Spin conditions in density-matrix bounds: thioformamide (H₂NCHS) with C–N at 1.9 Å, (8e, 7o)

The model geometry is planar Cs, with these bond lengths in Å: C–N 1.34; C–S 1.64; N–H1 1.01; N–H2 1.01; C–H3 1.10. Angles: S–C–N 126°, H1–N–C 122°, H2–N–C 119°, H3–C–N 112°. Dihedral: H1–N–C–S 180°. From there C–N is set to 1.9 Å, the pieces moving rigidly. H is the Coulomb Hamiltonian of 8 electrons in the 7 natural orbitals of a CASSCF/cc-pVDZ solution, averaged equally over ³A′ and ¹A′, with 12 inner orbitals (11 a′, 1 a″) kept full. This finite model is defined by its integrals in double precision, and its lower bounds say nothing about the continuum.

Orbitals (Cs labels; main atomic weights):
1 (a′): σ(C–H3); H3 1s 42%, C 2p 32%
2 (a″): π(C–N); N 2p 68%, C 2p 23%
3 (a′): σ(C–N); N 2p 51%, C 2p 30%
4 (a″): mixed π; S 3p 53%, N 2p 26%
5 (a″): π*(C–S); C 2p 54%, S 3p 39%
6 (a′): σ*(C–N); C 2p 40%, N 2p 29%, C 2s 16%
7 (a′): σ*(C–H3); H3 1s 53%, C 2p 29%

The determinant Φ with occupations |2221100⟩ and unpaired spins up lies at −491.3727 hartree. E is H's lowest triplet eigenvalue, in millihartree (mEh) from there, and −E will be called the correlation energy. How much does each way of imposing the spin tighten the lower bound, and can the bounds order the triplet and the singlet of this H?

Energy bounds are rounded outwards (lower ones down, upper ones up), unless marked ≈. The gaps and percentages that follow come from the printed numbers.

⟨H⟩ is linear in the one- and two-electron density matrices (the moments), so its minimum under conditions that every state obeys is a lower bound, here certified in interval arithmetic. The minimizing moments are called the optimum. With annihilators a, occupations n = a†a and their total N, ⟨B†B⟩ ≥ 0 for any linear combination B of monomials aa (D), a†a† (Q) or a†a (G). For aaa (T1) or a†aa (T2), the three-electron terms cancel in ⟨B†B + BB†⟩ ≥ 0. T2′ is ⟨B†B + CC†⟩ ≥ 0, where C is of type a†aa and B adds single annihilators to it.

Full CI (288 ³A′ functions) gives a state Ψ with the leading weights |2221100⟩ 0.922, |2112110⟩ 0.030, |2201120⟩ 0.019, |2111210⟩ 0.0062, |0221102⟩ 0.0062, |2211110⟩ 0.0031 and occupations 1.978, 1.956, 1.913, 1.035, 1.007, 0.093, 0.020. Ψ proves E ≤ −80.067 and is numerically exact, so a lower bound's gap to that is its own slack. The lowest singlet (¹A′, led by |2222000⟩ 0.887, |2220200⟩ 0.037) is at most −186.334, the lowest quintet (⁵A″, led by |2121110⟩ 0.949, |2111120⟩ 0.033) is at most 99.1 and the lowest septet (⁷A″, led by |1121111⟩ 0.853, |2111111⟩ 0.101) is at most 780.3.

With only ⟨X(N − 8)⟩ = 0, for X = 1 or a†a, every spin is admitted, so the singlet caps the bound at −186.334. ⟨X(S_z − 1)⟩ = 0 admits every S ≥ 1. ⟨S²⟩ = 2 on spin-averaged moments admits mixtures, such as 2/3 singlet and 1/3 quintet (2/3×0 + 1/3×6 = 2). Those trial states give 2/3×(−186.334) + 1/3×99.1 ≈ −91.2, which is below E and caps that bound. One can also fix ⟨S²⟩ together with any S_z of the triplet. In the top component, S_z = 1, which is Ψ's and has 5 ↑ and 3 ↓ electrons, ⟨S₋S₊⟩ = 2 − 1×2 = 0, so ⟨XS₊⟩ = 0 as well.

Lower bounds on E, with gaps over the correlation energy (– was not run):
imposed | moments | DQG | DQG+T1 | DQG+T1+T2′ | seconds | ⟨S²⟩ at DQG
no spin | 353 | −194.3 (143%) | −189.3 (136%) | −186.8 (133%) | 0.1/0.2/1.7 | 0.01
S², averaged | 353 | −116.4 (45%) | −100.5 (26%) | −94.83 (18%) | 0.1/0.2/1.4 | 2.00
S_z = 1 alone | 903 | −86.07 (7.5%) | −81.873 (2.3%) | – | 0.6/1.3 | 2.00
S², S_z = 0 | 903 | −116.4 (45%) | −100.2 (25%) | – | 0.8/1.3 | 2.00
S², S_z = 1, S₊ | 903 | −85.91 (7.3%) | −81.831 (2.2%) | −80.199 (0.16%) | 0.6/1.3/8.7 | 2.00

The top component closes 84% of the averaged DQG gap. In a true triplet, the projection theorem gives that component's n↑, n↓ = n/2 ± 1/2 ⟨s·S⟩ for an orbital with occupation n and spin s. At the DQG optima (uncertified):
orbital | n↑, n↓ in Ψ | top component | averaged n | averaged ⟨s·S⟩ | implied n↑, n↓
1 | 0.990, 0.988 | 0.988, 0.986 | 1.965 | 0.019 | 0.992, 0.973
2 | 0.998, 0.958 | 0.997, 0.938 | 1.716 | 0.373 | 1.045, 0.672
3 | 0.954, 0.959 | 0.950, 0.955 | 1.887 | 0.063 | 0.975, 0.912
4 | 1.000, 0.035 | 0.999, 0.053 | 1.567 | 0.544 | 1.056, 0.512
5 | 0.997, 0.010 | 0.988, 0.012 | 0.460 | 0.536 | 0.498, −0.038
6 | 0.052, 0.041 | 0.066, 0.045 | 0.373 | 0.443 | 0.408, −0.035
7 | 0.010, 0.009 | 0.012, 0.011 | 0.032 | 0.022 | 0.027, 0.005
No triplet has n₂↑ = 1.045, n₄↑ = 1.056, n₅↓ = −0.038 or n₆↓ = −0.035.

Even in the top component, the DQG optimum violates T1, for example on orbitals 1 [σ(C–H3)], 6 [σ*(C–N)] and 7 [σ*(C–H3)]. For B = a₇↓a₆↓a₁↓ (braces are anticommutators), {B†, B} = n₁↓n₆↓n₇↓ + (1−n₁↓)(1−n₆↓)(1−n₇↓) = 1 − n₁↓ − n₆↓ − n₇↓ + n₁↓n₆↓ + n₁↓n₇↓ + n₆↓n₇↓ has the mean 0.002 in Ψ, but −0.002 in that optimum. Alone, this inequality gives E ≥ −85.85, closing 1.0% of the gap.

There too, the DQG optimum violates T2, for example on orbitals 1 [σ(C–H3)], 3 [σ(C–N)] and 7 [σ*(C–H3)]. For B = a†₃↓a₇↓a₁↓, {B†, B} = n₁↓(1−n₃↓)n₇↓ + (1−n₁↓)n₃↓(1−n₇↓) = n₃↓ − n₁↓n₃↓ + n₁↓n₇↓ − n₃↓n₇↓ has the mean 0.004 in Ψ, but −0.002 in that optimum. Alone, this inequality gives E ≥ −85.87, closing 0.7% of the gap.

With averaged moments, the DQG optimum violates T1, for example on orbitals 3 [σ(C–N)], 4 [mixed π] and 6 [σ*(C–N)]. Take B₁ = a₆↓a₄↑a₃↑ and B₂ = a₆↑a₄↓a₃↑.
rounded mean of | averaged Ψ | DQG
{B₁†, B₁} = n₃↑n₄↑n₆↓ + (1−n₃↑)(1−n₄↑)(1−n₆↓) = 1 − n₃↑ − n₄↑ − n₆↓ + n₃↑n₄↑ + n₃↑n₆↓ + n₄↑n₆↓ | 0.021 | 0.050
{B₂†, B₂} = n₃↑n₄↓n₆↑ + (1−n₃↑)(1−n₄↓)(1−n₆↑) | 0.003 | 0.027
{B₁†, B₂} = [n₃↑ + (1−n₃↑)]a†₄↑a†₆↓a₆↑a₄↓ = a†₄↑a†₆↓a₆↑a₄↓ | 0.000 | 0.058
In the last column the cross term's size exceeds the Cauchy–Schwarz limit √(0.050×0.027) = 0.037. For B = B₁ − B₂, ⟨B†B + BB†⟩ = 0.050 + 0.027 − 2×0.058 = −0.039, against 0.024 in the averaged Ψ.

The singlet is bounded with averaged moments and ⟨S²⟩ = 0. With the top component's bounds and the two trial energies, that encloses its height above the triplet.
conditions | singlet ≥ | at least | at most
DQG | −194.09 | −194.09 − (−80.067) = −114.023 | −186.334 − (−85.91) = −100.424
DQG+T1 | −189.11 | −189.11 − (−80.067) = −109.043 | −186.334 − (−81.831) = −104.503
DQG+T1+T2′ | −186.704 | −186.704 − (−80.067) = −106.637 | −186.334 − (−80.199) = −106.135
DQG proves that the singlet is the lower of the two in these orbitals, and the last rung pins the splitting to a width of 0.502, or 0.47% of the trial energies' difference.